7 repelling beads joined by 8 springs

Classical beads a to g move in three dimensions. Each of the springs ab, ac, bc, cd, de, df, ef, fg has the energy r²/2, and each of the 21 pairs of beads adds 1/r, r being their distance. Springs can cross. Enclose the lowest energy E₀.

Bounds are rounded outwards (lower ones down, upper ones up), the best c down, and energies in other dimensions up. Gaps come from the printed bounds.

For any w > 0, 1/r ≥ m(w) − wr²/2 with m = (3/2)w^(1/3), and equality at w = 1/r³. Giving each pair a weight w leaves Σ m(w) plus a quadratic form in the positions, with the matrix Ω = L − L(w), where L is the springs' graph Laplacian and L(w) that of the weights. So Ω ⪰ 0 proves E₀ ≥ Σ m(w).

Equal weights. The degrees are 2, 2, 3, 3, 2, 3, 1, and det(λ − L) = λ(λ − 3)²(λ⁴ − 10λ³ + 31λ² − 30λ + 7). Its lowest nonzero root, 0.3403, must cover the eigenvalue 7w of L(w), so w = 0.04861 (rounded down) and E₀ ≥ 11.49.

Paths. There are 8, 6, 5, 2 pairs at graph distances D = 1, 2, 3, 4. Try w = c/D³. By Cauchy–Schwarz a pair's r² is at most D times the sum of r² along a shortest path, so it loads each spring there by c/D², shared equally among such paths. The loads, divided by c, are
cd: 1 + 4/4 + 5/9 + 2/16 = 2.6806
df: 1 + 2/4 + 3/9 + 2/16 = 1.9583
fg: 1 + 2/4 + 1/9 + 2/16 = 1.7361
ac bc: 1 + 1/4 + 2/9 + 1/16 = 1.5347
de: 1 + 1/4 + 2/9 = 1.4722
ef: 1 + 1/4 = 1.25
ab: 1
Loads up to 1 keep Ω ⪰ 0, so c ≈ 0.3731. The unrounded c gives m ≈ 1.0798, 0.5399, 0.3599, 0.2700 and E₀ ≥ 14.21. Testing Ω directly allows c = 0.4886, for 15.55.

Free weights. E is convex in the Gram matrix of the beads, so its minimum in 6 dimensions is easy to find, and its unrounded distances give the best w, here rounded down.
pairs | D | r | w | m
ab | 1 | 0.966 | 1.1 | 1.5484
ac bc | 1 | 1.141 | 0.673 | 1.3145
cd | 1 | 1.483 | 0.306 | 1.0108
de | 1 | 1.091 | 0.77 | 1.3748
df | 1 | 1.296 | 0.459 | 1.1571
ef | 1 | 1.037 | 0.896 | 1.4461
fg | 1 | 1.205 | 0.572 | 1.2452
ad bd | 2 | 2.563 | 0.0594 | 0.5853
ce | 2 | 2.467 | 0.0666 | 0.6080
cf | 2 | 2.749 | 0.0481 | 0.5455
dg | 2 | 2.479 | 0.0656 | 0.6050
eg | 2 | 2.112 | 0.106 | 0.7099
ae be | 3 | 3.510 | 0.0231 | 0.4272
af bf | 3 | 3.807 | 0.0181 | 0.3938
cg | 3 | 3.879 | 0.0171 | 0.3864
ag bg | 4 | 4.909 | 0.00845 | 0.3055
Ω has the diagonal 0.118, 0.118, 1.216, 1.281, 0.115, 0.989, 0.222, and exact elimination finds only the positive pivots 0.118, 0.03, 0.235, 0.116, 0.005, 0.003. So E₀ ≥ 16.6898. Weights of 14 digits (<0.01 s) give 16.698213, and with the best of 150 descents in 3D,
16.698213 ≤ E₀ ≤ 16.698214.

Relative to the upper bound, the gap is 31% with equal weights, 15% with paths, 6.9% with the best c and under 0.0001% with free weights. The relaxed optimum spans 3 dimensions (numerically), with Σx² = 22.0, 1.16, 0.467 along its principal axes. The best energies found in 1D (17.4303) and in 2D (16.6991) obey the same bound.